A spin-3 Bose gas with collision energies 1, 0, 3, 6: bounds for all particle numbers

N bosons of spin f = 3 share one spatial mode, so each has 7 states. With n_F the number of pairs of total spin F = 0, 2, 4, 6,
H = n₀ + 3 n₄ + 6 n₆.
Bound the ground-state energy E_N for every N, and the energy per pair e = lim 2E_N/N².

Bounds are rounded outwards (lower ones down, upper ones up). Gaps and percentages come from the printed numbers.

The energy per pair is linear in the fractions x_F of pairs with each F, and any condensate bounds it from above. In one Zeeman state the x_F are squared Clebsch–Gordan coefficients, and the energies are about 6 for |3⟩, 4.636 for |2⟩, 3.506 for |1⟩ and 3.442 for |0⟩. The lowest has x = (1/7, 4/21, 18/77, 100/231). Among all superpositions of two Zeeman states, the following have the two lowest interior minima. The state √p |3⟩ + √(1 − p) |−2⟩ has 6 p² + (51/11) (1 − p)² + (194/77) p(1 − p), which is 6221/1925 ≤ 3.232 at p = 0.416. The state √p |3⟩ + √(1 − p) |−1⟩ has 6 p² + (270/77) (1 − p)² + (380/77) p(1 − p), which is 2770/847 ≤ 3.271 at p = 5/22. Varying all 7 amplitudes gives e ≤ 3.226, with x ≈ (0.004, 0.296, 0.326, 0.374).

For k = 1, …, 6, the rank-k multipole's square, N + 2 Σ R_k(F) n_F with the 6j symbol R_k(F) = 7{3 3 F; 3 3 k}, isn't negative. So G_k = Σ R_k(F) x_F ≥ −1/(N − 1), which tends to 0. Minimizing over the x_F under such conditions bounds e from below. Start from e ≥ 0 at x₂ = 1, and each time impose the violated one that gains most.
1. G₁ = (−12 x₀ − 9 x₂ − 2 x₄ + 9 x₆)/12 is −0.75 there. Imposing G₁ ≥ 0 gives e ≥ 3.000, at x₂ = 1/2 and x₆ = 1/2. In its place, G₄ (which was −0.50) would give 0.333.
2. G₄ = (198 x₀ − 99 x₂ + 97 x₄ + 9 x₆)/198 is −5/22 there. Imposing G₄ ≥ 0 gives e ≥ 3.194, at x₂ = 9/28, x₄ = 45/154 and x₆ = 17/44.
All 6 now hold. As Σ x_F = 1,
x₀ + 3 x₄ + 6 x₆ = 246/77 + (284/77) G₁ + (6/7) G₄ + (7/11) x₀,
so for every N, (246/77) N(N − 1) − (50/11) N ≤ 2E_N ≤ 3.226 N(N − 1).

Unrounded, the best condensate has G₁ ≈ 0, G₂ ≈ 0.091, G₃ ≈ 0.16, G₄ ≈ 0.032, G₅ ≈ 0.21, G₆ ≈ 0.14. With its energy rounded up to 3.226, the excess of 0.032 over 3.194 comes from the certificate's terms (multiplier times value in the unrounded state), led by (6/7)·0.0324 for G₄ (87%) and (7/11)·0.00397 for x₀ (8%). The other 5% is rounding.

Any q of the bosons have at least the q-particle ground energy, so that energy per pair also bounds e. It can be taken for the plain H, or after subtracting the best multiples of the G_k.
q | levels | e ≥, plain | e ≥, with G_k | gap | time
2 | 4 | 0.000 | 3.194 | 5.7% | <1 ms
3 | 8 | 1.428 | 3.194 | 5.7% | 50 ms
4 | 18 | 1.971 | 3.194 | 5.7% | 90 ms
6 | 58 | 2.416 | 3.194 | 5.7% | 0.1 s
8 | 151 | 2.677 | 3.194 | 5.7% | 0.1 s
12 | 676 | 2.864 | 3.194 | 5.7% | 1 s
Gaps are shares of 53/14 − 3.226, the gain over the mean pair energy. So 3.194 ≤ e ≤ 3.226. With the energy capped at that upper bound, the linear program proves that the optimal condensate has x₀ ≤ 0.050 and a spin per boson, √(12 G₁), of at most 0.32.

At finite N, the bounds on E_N are:
N | ≥ (same certificate) | ≥ (linear program at this N) | ≤ (diagonalization) | ≤ (condensate)
8 | 71.2 | 71.2 | 75.0 | 90.4
9 | 94.5 | 94.5 | 98.7 | 116.2
12 | 183.5 | 183.5 | 189.1 | 213.0
16 | 347.0 | 347.0 | 354.5 | 387.2
24 | 827.2 | 827.2 | 842.4 | 890.4